Four polarized electrons on a sphere around a monopole

Four polarized electrons move on a continuous sphere of radius R = 1 bohr, pierced evenly by seven flux quanta (all Landau levels, no Zeeman term). In units of R and ħ²/mR², and with kinetic momenta π, H = Σ½πᵢ² + ΣV over six pairs, with V = 1/r along the chord r. E is the lowest level with L = 5.

Bounds are rounded outwards (lower ones down, upper ones up). Gaps come from the printed numbers.

Shells l = 7/2, 9/2, 11/2, 13/2, … have energies 1.75, 6.25, 11.75, 18.25, … This symmetry first occurs in the configuration (7/2)⁴, and has 1, 6, 10, 6, 9, 25, 6, … multiplets at kinetic energies 7, 11.5, 16, 17, 20.5, 21.5, 23.5, … So r ≤ 2 gives E ≥ 7 + 6 × 0.5 = 10.

In Legendre polynomials 1/r = ΣPₖ and r = 4/3 − (4/5)P₁ − (4/21)P₂ − (4/45)P₃ − (4/77)P₄ − … By exchange symmetry and angular momentum J, that state and the first of some other symmetries have these numbers of pairs.
pair | J | ⟨1/r⟩ = ⟨P₀⟩ + ⟨P₁⟩ + … | ⟨r⟩ | L = 5 | L = 6 | L = 8 | L = 0
(7/2)², antisymmetric | 0 | 1 − 7/9 + 7/15 − 7/33 + 7/99 + … = 8/15 | 32/17 | 0 | 1/2 | 0 | 3/2
(7/2)², antisymmetric | 2 | 1 − 17/27 + 49/225 − 1/99 − 7/297 + … ≈ 0.56218 | 1.7974 | 8/7 | 5/6 | 10/21 | 5/6
(7/2)², antisymmetric | 4 | 1 − 23/81 − 7/45 + 101/1089 + 7/891 + … ≈ 0.65303 | 1.5817 | 192/77 | 3/2 | 129/77 | 3/2
(7/2)², antisymmetric | 6 | 1 + 7/27 − 7/45 − 119/1089 − 7/297 + … ≈ 0.96878 | 1.1666 | 26/11 | 19/6 | 127/33 | 13/6
For L = 5, first order is 7 + 1 × (0.6425 + 1.6283 + 2.2898), so E ≤ 11.561. Bazley's V ≥ Π(ΠV⁻¹Π)⁻¹Π, with Π projecting on this configuration, puts 1/⟨r⟩ for ⟨1/r⟩, giving 7 + 1 × (0.6358 + 1.5765 + 2.0261) ≈ 11.238. The untouched levels start at 11.5, so E ≥ 11.238.

Projecting V + c on all products under a kinetic cut leaves the others above cut − 6c. For example 1/(V + 3.6) ≈ 0.223 − 0.0353P₁ − 0.0256P₂ − 0.0196P₃ − … Against Rayleigh–Ritz there, relative to the Coulomb shift 4.51:
cut | multiplets | c | lower | upper | gap | time
16 | 7 | 0.7 | 11.441 | 11.526 | 1.9% | 40 ms
21.5 | 32 | 1.6 | 11.486 | 11.517 | 0.69% | 0.11 s
27 | 93 | 2.5 | 11.498 | 11.514 | 0.35% | 0.32 s
33.5 | 204 | 3.6 | 11.5038 | 11.5127 | 0.20% | 1.4 s
At the last cut c = 0 would give 11.4908. Altogether 11.5038 ≤ E ≤ 11.5127. In the trial state's main configurations, the projected (and trial) state has weight 0.992 (0.992) in (7/2)⁴ and 0.007 (0.007) in (7/2)³(9/2), and its pairs average P₁ ≈ −0.153 (−0.154), P₂ ≈ −0.092 (−0.093) and P₃ ≈ −0.002 (−0.002).

The same method encloses those other symmetries' lowest levels.
symmetry | first in | first order | lowest level | against E
L = 6 | (7/2)⁴ | 7 + 1 × (0.2667 + 0.4685 + 0.9795 + 3.0678) ≈ 11.783 | [11.707, 11.720] | 0.1943 to 0.2162 above
L = 8 | (7/2)⁴ | 7 + 1 × (0.2677 + 1.0940 + 3.7283) ≈ 12.090 | [11.987, 12.002] | 0.4743 to 0.4982 above
L = 0 | (7/2)⁴ | 7 + 1 × (0.8000 + 0.4685 + 0.9795 + 2.0990) ≈ 11.347 | [11.307, 11.323] | 0.1808 to 0.2057 below